Necessary and sufficient conditions for the Gaussian-screened Coulomb potential to bind

In the continuum in three dimensions, H = −∇² − g v(r) (ħ = 1, mass ½), with v(r) = e^(−r²)/r. For angular momenta ℓ = 0, 1, 3, 4, 6, 7 and 8, bound the coupling at which the first bound state appears.

Bounds and their coefficients are rounded outwards (lower bounds down, sufficient couplings up). The table of lower bounds and the errors come from the printed numbers.

With t = ln r and λ = ℓ + ½, a sector binds exactly when some w(t), which stands for √r times the radial function, has ∫(w′² + λ²w²) dt < g∫q w² dt, where q = r²v. Hölder's inequality and the sharp Sobolev inequality on the line then require g^p I(p) ≥ C(2λ)^(2p−1), with I(p) = ∫q^p dt and C = p^p Γ(p)²/((p − 1)^(p−1) Γ(2p)) (Glaser–Martin–Grosse–Thirring). p = 1 is Bargmann's condition.

I(1) = ∫ e^(−r²) dr = √π/2 ≈ 0.886227, so g ≥ 2.2567λ
I(5/4) = ∫ r^(1/4) e^(−5r²/4) dr ≈ 0.623889, so g ≥ 3.7607λ^(6/5)
I(3/2) = ∫ √r e^(−3r²/2) dr ≈ 0.452049, so g ≥ 4.3356λ^(4/3)
I(2) = ∫ r e^(−2r²) dr = 1/4 = 0.25, so g ≥ 4.6188λ^(3/2)
I(3) = ∫ r²e^(−3r²) dr = √3 √π/36 ≈ 0.0852772, so g ≥ 4.3869λ^(5/3)
I(4) = ∫ r³e^(−4r²) dr = 1/32 = 0.03125, so g ≥ 4.0810λ^(7/4)
I(6) = ∫ r⁵e^(−6r²) dr = 1/216 ≈ 0.00462963, so g ≥ 3.6546λ^(11/6)
p → ∞ is Hardy's bound. q peaks at r ≈ 0.707, where dq/dr = (1 − 2r²)e^(−r²) vanishes, and q ≤ 0.42889 gives g ≥ 2.3316λ².

The resulting lower bounds on g are:
ℓ | p = 1 | 5/4 | 3/2 | 2 | 3 | 4 | 6 | ∞
0 | 1.12 | 1.63 | 1.720 | 1.63 | 1.38 | 1.21 | 1.02 | 0.582
1 | 3.38 | 6.11 | 7.44 | 8.48 | 8.62 | 8.29 | 7.68 | 5.24
3 | 7.89 | 16.9 | 23.0 | 30.2 | 35.3 | 36.54 | 36.33 | 28.5
4 | 10.1 | 22.8 | 32.2 | 44.0 | 53.8 | 56.7 | 57.59 | 47.2
6 | 14.6 | 35.5 | 52.5 | 76.5 | 99.3 | 107.9 | 113.02 | 98.5
7 | 16.9 | 42.2 | 63.6 | 94.8 | 126 | 138 | 146.9 | 131
8 | 19.1 | 49.0 | 75.2 | 114 | 155 | 172 | 184.8 | 168

As v never rises, the s wave also needs √g ∫√v dr ≥ π/2 (Calogero–Cohn), and ∫√v dr ≈ 2.15580 gives g ≥ 0.53.

Any trial w gives a sufficient coupling, the left side's integral over the right's. Calogero's has a kink at r = R, and the Sobolev optimizers are smooth.
ℓ = 0: √min(r/R, R/r) with R = 0.56 gives 1/0.48480, or 2.07. √sech(ln(r/0.51)) gives (3π/8)/0.670492, or 1.7571.
ℓ = 1: min(r/R, R/r)^(3/2) with R = 0.64 gives 3/0.24481, or 12.26. sech²(3 ln(r/0.56)/4) gives (24/5)/0.539990, or 8.890.
ℓ = 3: min(r/R, R/r)^(7/2) with R = 0.68 gives 7/0.11799, or 59.4. sech³(7 ln(r/0.64)/6) gives (64/5)/0.346519, or 36.94.
ℓ = 4: min(r/R, R/r)^(9/2) with R = 0.69 gives 9/0.093082, or 96.7. sech⁵(9 ln(r/0.64)/10) gives (1536/77)/0.344120, or 57.97.
ℓ = 6: min(r/R, R/r)^(13/2) with R = 0.69 gives 13/0.065209, or 200. sech⁸(13 ln(r/0.65)/16) gives (32768/935)/0.306851, or 114.22.
ℓ = 7: min(r/R, R/r)^(15/2) with R = 0.71 gives 15/0.056677, or 265. sech⁸(15 ln(r/0.66)/16) gives (98304/2431)/0.271517, or 148.94.
ℓ = 8: min(r/R, R/r)^(17/2) with R = 0.7 gives 17/0.050112, or 340. sech⁸(17 ln(r/0.67)/16) gives (32768/715)/0.243080, or 188.54.

A validated node count gives the true thresholds, and relative errors are measured from the middle of its interval. The table has them for the better upper bound and for the best finite p above. Its last columns share out the latter's loss, unless that is negligible, between the two inequalities, in the true state (uncertified).
ℓ | between | upper bound's error | p | its error | Hölder's share | Sobolev's
0 | 1.75102 and 1.75103 | 0.35% | 3/2 | 1.8% | 84% | 16%
1 | 8.7942 and 8.7943 | 1.1% | 3 | 2.0% | 69% | 31%
3 | 36.827 and 36.828 | 0.31% | 4 | 0.78% | 71% | 29%
4 | 57.824 and 57.825 | 0.25% | 6 | 0.41% | 65% | 35%
6 | 113.798 and 113.799 | 0.37% | 6 | 0.68% | 62% | 38%
7 | 148.777 and 148.778 | 0.11% | 6 | 1.3% | 58% | 42%
8 | 188.418 and 188.419 | 0.064% | 6 | 1.9% | 57% | 43%